Which occupied and virtual blocks of T1 and T2 matter: 8 electrons in 7 orbitals of formyl fluoride with its O–C bond stretched to 2.20 Å

Formyl fluoride (CHFO, SMILES O=CF), with its O–C bond stretched from 1.17 to 2.20 Å. It lies in the xy plane. Bond lengths in Å: C–H 1.10. We keep 8 electrons in 7 localized RHF/cc-pVDZ orbitals, and freeze the other 16. Filled in the mean field: 1 = σ(C–H), 2 = sp(C), 3 = p(O), 4 = pz(O). Empty: 5 = pz(C), 6 = p′(O), 7 = σ*(C–H).

H = Σ h_pq E_pq + ½ Σ (pq|rs)(E_pq E_rs − δ_qr E_ps), where E_pq = a_p†a_q + b_p†b_q, and a and b annihilate up and down electrons. Our bounds are for this finite model, defined by these rounded integrals, with h_pq = h_qp, (pq|rs) = (qp|rs) = (rs|pq) and all others zero. Repulsion integrals under 6 were replaced by their mean field. All energies are in millihartree.
h11 = −3104, h22 = −3301, h33 = −3679, h44 = −3675, h55 = −2751, h66 = −3667, h77 = −2203, h12 = −133, h13 = 1, h16 = 113, h17 = −299, h23 = −1, h26 = −205, h27 = 9, h37 = 41, h45 = 75, h67 = −5
(11|11) = 722, (11|22) = 414, (11|33) = 194, (11|44) = 195, (11|55) = 492, (11|66) = 235, (11|77) = 642, (22|22) = 629, (22|33) = 321, (22|44) = 322, (22|55) = 521, (22|66) = 385, (22|77) = 422, (33|33) = 786, (33|44) = 706, (33|55) = 228, (33|66) = 681, (33|77) = 195, (44|44) = 781, (44|55) = 230, (44|66) = 679, (44|77) = 195, (55|55) = 592, (55|66) = 280, (55|77) = 478, (66|66) = 734, (66|77) = 236, (77|77) = 628
(12|12) = 16, (15|15) = 39, (16|16) = 8, (17|17) = 154, (25|25) = 72, (26|26) = 78, (27|27) = 28, (34|34) = 39, (36|36) = 37, (45|45) = 6, (46|46) = 36, (56|56) = 8, (57|57) = 28, (67|67) = 6
(11|12) = 28, (11|13) = −6, (11|16) = 34, (11|17) = 13, (11|26) = −75, (11|27) = 41, (11|45) = 18, (11|67) = −6, (22|12) = 9, (22|17) = 104, (22|26) = −95, (22|27) = −24, (22|45) = 14, (22|67) = 16, (33|12) = −12, (33|16) = −39, (33|17) = 23, (33|26) = 118, (33|27) = −13, (33|37) = −15, (33|45) = −42, (33|67) = 6, (44|12) = −12, (44|16) = −39, (44|17) = 24, (44|26) = 118, (44|27) = −13, (44|37) = −13, (44|45) = −48, (44|67) = 6, (55|12) = 23, (55|16) = 15, (55|17) = 117, (55|26) = −100, (55|45) = 23, (55|67) = 12, (66|12) = −12, (66|16) = −39, (66|17) = 38, (66|26) = 110, (66|27) = −16, (66|37) = −11, (66|45) = −36, (66|67) = 9, (77|12) = 17, (77|16) = 31, (77|26) = −79, (77|27) = 29, (77|45) = 17
(12|17) = 13, (12|26) = −8, (12|27) = 17, (15|25) = 30, (15|56) = −7, (15|57) = 29, (16|26) = −15, (17|26) = −29, (17|27) = −9, (17|67) = 16, (23|36) = 11, (24|25) = 8, (24|46) = 11, (25|56) = −23, (25|57) = 22, (26|45) = −17, (27|67) = −10

We want the energy E of the lowest singlet to within 4, using only some blocks of the three-index conditions. A block takes each factor from one class of the mean field's orbitals: occupied (o), {1,2,3,4}; virtual (v), {5,6,7}. The variational 2-RDM (two-electron reduced density matrix) lower bound, or bootstrap, is a semidefinite program. Its unknowns are the one- and two-body moments (expectation values), and it minimizes ⟨H⟩ under conditions that the true state meets. The moments that it finds, the minimizer, need not be those of any state. They can be taken real, and averaged over spin rotations and the changes of orbitals' signs that leave H unchanged. We start with the sum rules ⟨N⟩ = 8, ⟨E_pq N⟩ = 8⟨E_pq⟩ and ⟨S²⟩ = 0, and with ⟨O†O⟩ ≥ 0 for every O that removes two electrons (the P condition), adds two (Q) or moves one (G). At each step we try further conditions, shortlist them, and from that list keep the cheapest that meets the target, or else the cheapest that gains at least three quarters as much as the best. A new block can be a matrix of its own, or share one with other blocks, which adds the entries between them. If it joins the last matrix that we kept, we count only the rise in cost.

For orbital 1, say, α1 = a1†a1, β1 = b1†b1, α1′ = 1 − α1, n1 = E11, m1 = 2 − n1, q1 = n1 − 1, S1 is its spin, and z1, s1 and d1 project on zero, single and double occupation. A configuration lists the number of electrons in each orbital. The upper bound comes from a truncated configuration-interaction (CI) trial state, here multireference CISD (up to two electrons moved from 2121110 or 2221100), at −16194.71. Its main configurations, with their weights rounded down, are 2121110 49.4%, 2221100 29.0%, 2222000 10.9%, 1221110 6.0%, 2122010 1.9%, 2021120 0.57%. We build several such states with the help of full CI, which is affordable here, and pick one with a small error. Full CI also guides the search, by showing how much is left to gain. Numbers are computed in floating point unless they are called proved. Proved bounds are rounded outwards. Unproved energies and gains can be off by 1 in their last digit, as we round them so that they add up. Working uses the printed numbers, an expectation value given without working uses the unrounded moments, and a 0 may be a small number rounded.

Step 1. P, Q and G give −16219.74, which leaves a gap of 25.03. We show a few of the moments, rounded, in units of 10⁻³. We mostly pick ones that differ a lot from the trial state's, or that a test below depends on.
moment | meaning | trial state | minimizer
m2 | holes in sp(C) | 539 | 441
q4 | excess electrons in pz(O) | 130 | 339
s4 | pz(O) singly occupied | 861 | 629
m1m2 | holes in σ(C–H) times holes in sp(C) | 11 | 46
m1n7 | holes in σ(C–H) times electrons in σ*(C–H) | 28 | 57
E64² | a pair from pz(O) to p′(O) | −33 | −158
E71² | a pair from σ(C–H) to σ*(C–H) | −134 | −207
Against the trial state, the minimizer changes the terms of H that move no electrons by −32.8. Among the others, it saves most on moving a pair from σ(C–H) to σ*(C–H) (−11.2), then a pair from sp(C) to p′(O) (−8.1), then a pair from p(O) to p′(O) (−5.0).

To find the numbered tests, we scan thousands of simple three-index inequalities at the minimizer, and pick a few that it breaks, favouring short ones with a large estimated gain.

Erdahl's T2 condition is ⟨O†O + OO†⟩ ≥ 0 for any sum O of products of a creator followed by two annihilators. The three-body terms cancel.
(1) This tests the amplitude for moving an electron from σ(C–H) to sp(C) with the T2 operators u = b4†a2a6, v = b4†a1a6 and w = b6†a2a4, writing (u,v) for ⟨u†v + vu†⟩.
(u,u) = ⟨α2β4′α6 + α2′β4α6′⟩ = ⟨¼ m2 + ¼ n6 + ¼ m2q4 − ¼ m2n6 − ¼ q4n6 + ⅓ S2·S4 + ⅓ S2·S6 + ⅓ S4·S6⟩ = ¼(441) + ¼(561) + ¼(26) − ¼(558) − ¼(51) + ⅓(−147) + ⅓(−235) + ⅓(89) ≈ 7.1
(v,v) = ⟨α1β4′α6 + α1′β4α6′⟩ = ⟨¼ m1 + ¼ n6 + ¼ m1q4 − ¼ m1n6 − ¼ q4n6 + ⅓ S1·S4 + ⅓ S1·S6 + ⅓ S4·S6⟩ = ¼(84) + ¼(561) + ¼(7) − ¼(105) − ¼(51) + ⅓(−18) + ⅓(−34) + ⅓(89) ≈ 136
(w,w) = ⟨α2α4β6′ + α2′α4′β6⟩ = ⟨½ − ¼ m2 + ½ q4 − ¼ n6 − ¼ m2q4 + ¼ m2n6 − ¼ q4n6 + ⅓ S2·S4 + ⅓ S2·S6 + ⅓ S4·S6⟩ = 500 − ¼(441) + ½(339) − ¼(561) − ¼(26) + ¼(558) − ¼(51) + ⅓(−147) + ⅓(−235) + ⅓(89) ≈ 442
(u,v) = ⟨−a2†a1β4 + a2†a1α6⟩ = ⟨−⅓ E21 − ⅓ E21q4 + ⅙ E21n6 − ⅙ E41E24 − ⅙ E61E26⟩ = −⅓(144) − ⅓(13) + ⅙(177) − ⅙(−181) − ⅙(−269) ≈ 52
(u,w) = ⟨−a6†b6†b4a4⟩ = ⟨−½ E64²⟩ = −½(−158) = 79
(v,w) = 0
For O = 7u − 2v − w, (O,O) = 49(7.1) + 4(136) + 442 − 28(52) − 14(79) + 4(0) ≈ −1228, which is impossible. The trial state gives 264.

T2′ extends T2 by letting each of its two squares add its own single annihilators, on any of the same orbitals, to O.
(2) This tests the amplitude for moving an electron from σ(C–H) to sp(C) with the T2′ operators u = E27a1, v = a2E27 and w = E61a1.
(u,u) = ⟨m1 − ½ m1m2 − ½ m1n7 + ½ m2n7 − 2 S2·S7⟩ = 84 − ½(46) − ½(57) + ½(29) − 2(3) = 41
(v,v) = ⟨m2 − z2 − 2 S2·S7⟩ = 441 − 31 − 2(3) = 404
(w,w) = ⟨1 − m1 − ½ n6 + z1 + ½ m1n6⟩ = 1000 − 84 − ½(561) + 15 + ½(105) = 703
(u,v) = ⟨−E21 + ½ m2E21 + ½ E21n7⟩ = −144 + ½(9) + ½(−1) = −140
(u,w) = ⟨½ E61E72⟩ = ½(−66) = −33
(v,w) = 0
For O = 18u + 6v + w, (O,O) = 324(41) + 36(404) + 703 + 216(−140) + 36(−33) + 12(0) = −2897, which is impossible. The trial state gives 2285.

T1 is like T2, but for products of three annihilators.
A condition's cost is its number of Lagrange multipliers: one for an equation or inequality, and r(r + 1)/2 for each spin block with r rows, which makes 3724 for P, Q and G. Its least eigenvalue is that of its matrix at the current minimizer, in the moments' units, with a row for each distinct product of operators. Its gain is the rise in the bound when we add it and solve again.
condition | cost | least eigenvalue | gain
T1 on ooo | 220 | 314 | 0.00
T1 on oov | 1347 | −16 | 0.43
T1 on ovv | 744 | −23 | 3.20
T1 on vvv | 37 | 333 | 0.00
T2 on o†oo | 2380 | −3.2 | 0.11
T2 on o†ov | 5832 | −19 | 2.93
T2 on o†vv | 744 | 322 | 0.00
T2 on v†oo | 1347 | 322 | 0.00
T2 on v†ov | 3294 | −19 | 0.74
T2 on v†vv | 423 | −0.04 | 0.00
We keep T1 on ovv, and the gap falls to 21.83.

Step 2.
moment | meaning | trial state | minimizer
m2 | holes in sp(C) | 539 | 461
q4 | excess electrons in pz(O) | 130 | 323
s4 | pz(O) singly occupied | 861 | 653
E63² | a pair from p(O) to p′(O) | −16 | −157
E71² | a pair from σ(C–H) to σ*(C–H) | −134 | −199

(3) This tests the amplitude for moving a pair from p(O) to p′(O) with the T1 operators u = a2a6b6, v = a2a3b3 and w = a2a4b4.
(u,u) = ⟨α2α6β6 + α2′α6′β6′⟩ = ⟨½ m2 + d6 − ½ m2n6⟩ = ½(461) + 50 − ½(547) = 7
(v,v) = ⟨α2α3β3 + α2′α3′β3′⟩ = ⟨1 − ½ m2 − m3 + z3 + ½ m2m3⟩ = 1000 − ½(461) − 82 + 14 + ½(66) = 734.5
(w,w) = ⟨α2α4β4 + α2′α4′β4′⟩ = ⟨½ + ½ q4 − ½ s4 − ½ m2q4⟩ = 500 + ½(323) − ½(653) − ½(46) = 312
(u,v) = ⟨a6†b6†b3a3⟩ = ⟨½ E63²⟩ = ½(−157) = −78.5
(u,w) = ⟨a6†b6†b4a4⟩ = ⟨½ E64²⟩ = ½(−120) = −60
(v,w) = ⟨a4†b4†b3a3⟩ = ⟨½ E43²⟩ = ½(20) = 10
For O = 8u + v + w, (O,O) = 64(7) + 734.5 + 312 + 16(−78.5) + 16(−60) + 2(10) = −701.5, which is impossible. The trial state gives 706.

(4) This tests the amplitude for moving an electron from σ(C–H) to sp(C) with the T2 operators u = b4†a2a6, v = b4†a1a6 and w = b6†a4a6.
(u,u) = ⟨α2β4′α6 + α2′β4α6′⟩ = ⟨¼ m2 + ¼ n6 + ¼ m2q4 − ¼ m2n6 − ¼ q4n6 + ⅓ S2·S4 + ⅓ S2·S6 + ⅓ S4·S6⟩ = 6
(v,v) = ⟨α1β4′α6 + α1′β4α6′⟩ = ⟨¼ m1 + ¼ n6 + ¼ m1q4 − ¼ m1n6 − ¼ q4n6 + ⅓ S1·S4 + ⅓ S1·S6 + ⅓ S4·S6⟩ = 133
(w,w) = ⟨α4α6β6′ + α4′α6′β6⟩ = ⟨½ n6 − d6 + ⅔ S4·S6⟩ = 297
(u,v) = ⟨−a2†a1β4 + a2†a1α6⟩ = ⟨−⅓ E21 − ⅓ E21q4 + ⅙ E21n6 − ⅙ E41E24 − ⅙ E61E26⟩ = 50
(u,w) = ⟨−a2†b6†b4a4⟩ = ⟨−½ E24E64⟩ = −25
(v,w) = ⟨−a1†b6†b4a4⟩ = ⟨−½ E14E64⟩ = 8
For O = 9u − 3v + w, (O,O) = 81(6) + 9(133) + 297 − 54(50) + 18(−25) − 6(8) = −1218, which is impossible. The trial state gives 609.

From here on we list a block on its own only if its least eigenvalue is negative, and among the six lowest for single blocks. We try only a few shared matrices: up to five that add a block to the last matrix that we kept and, from step 3, up to two that pair new blocks of the other type, T1 or T2. Where there are more to choose from, we compare their least eigenvalues, and favour low ones. We solve with 12 conditions, and list 7.
condition | cost | least eigenvalue | gain
T1 on oov | 1347 | −4.2 | 0.32
T2 on o†oo | 2380 | −5.1 | 0.04
T2 on o†ov | 5832 | −13 | 0.95
T2 on v†ov | 3294 | −2.5 | 0.09
T1 on ovv and ooo in one matrix | 988 | −17 | 1.73
T1 on ovv and oov in one matrix | 3291 | −19 | 4.66
T1 on ovv and vvv in one matrix | 337 | −16 | 1.44
We keep T1 on ovv and oov in one matrix, and the gap falls to 17.17.

Step 3.
moment | meaning | trial state | minimizer
q4 | excess electrons in pz(O) | 130 | 319
s4 | pz(O) singly occupied | 861 | 660
z3 | p(O) empty | 0 | 15
S3·S5 | spin correlation of p(O) and pz(C) | 0 | −33
E62E54 | electrons from sp(C) to p′(O) and from pz(O) to pz(C) | 415 | 634

(5) This tests a diagonal element of T2 on p(O) and pz(C), with u = b3†a3a5.
(u,u) = ⟨α3β3′α5 + α3′β3α5′⟩ = ⟨½ m3 − z3 + ⅔ S3·S5⟩ = ½(61) − 15 + ⅔(−33) = −6.5, which is impossible. The trial state gives 0.

We solve with 12 conditions, and list 5.
condition | cost | least eigenvalue | gain
T2 on o†ov | 5832 | −7.9 | 0.25
T1 on ovv, oov and ooo in one matrix | 2020 | −28 | 3.29
T1 on ovv, oov and vvv in one matrix | 739 | −26 | 3.17
T2 on v†oo and v†ov in one matrix | 8745 | −27 | 0.81
T2 on o†ov and o†vv in one matrix | 10608 | −24 | 1.19
We keep T1 on ovv, oov and vvv in one matrix, and the gap falls to 14.00.

Step 4. The unit is now 10⁻⁴.
moment | meaning | trial state | minimizer
q4 | excess electrons in pz(O) | 1304 | 3052
s4 | pz(O) singly occupied | 8613 | 6815
s5 | pz(C) singly occupied | 8613 | 6941
E71² | a pair from σ(C–H) to σ*(C–H) | −1341 | −1722
E62E54 | electrons from sp(C) to p′(O) and from pz(O) to pz(C) | 4153 | 6188
Against the trial state, the minimizer changes the terms of H that move no electrons by −19.4. Among the others, it saves most on moving two electrons from sp(C) and pz(O) to pz(C) and p′(O) (−6.9), then a pair from σ(C–H) to σ*(C–H) (−5.9), then a pair from p(O) to p′(O) (−5.7).

We solve with 10 conditions, and list 6.
condition | cost | least eigenvalue | gain
T2 on o†oo | 2380 | −31 | 0.02
T2 on o†ov | 5832 | −73 | 0.14
T2 on v†ov | 3294 | −10 | 0.00
T1 on ovv, oov, vvv and ooo in one matrix | 2184 | −119 | 1.95
T2 on o†oo and o†ov in one matrix | 15508 | −157 | 0.59
T2 on o†oo and v†ov in one matrix | 11146 | −118 | 0.32
We keep T1 on ovv, oov, vvv and ooo in one matrix, and the gap falls to 12.05.

In one more step we solve with 8 conditions, but the one that we would keep narrows the gap by only 1%. We stop without it.

These four additions cost 6958, and fall short of the target. For comparison, P, Q and G would leave 12.05 with all of T1 at a cost of 6958, or 7.17 with all of T2′ at a cost of 74781.

For the conditions that we kept, the Lagrange multipliers write H as a constant plus terms with nonnegative expectation values (a sum-of-squares certificate, too long to print). Rounding them and the trial state, checking in exact arithmetic and rounding the result outwards proves −16206.77 ≤ E ≤ −16194.70.
Evaluating the certificate in the trial state shows where the remaining gap is, rounded so as to add up: 0.95 in P, 1.01 in Q, 5.17 in G and 4.92 in T1 on ovv, oov, vvv and ooo in one matrix. Full CI gives −16197.67, so 2.96 of the gap is the trial state's own error.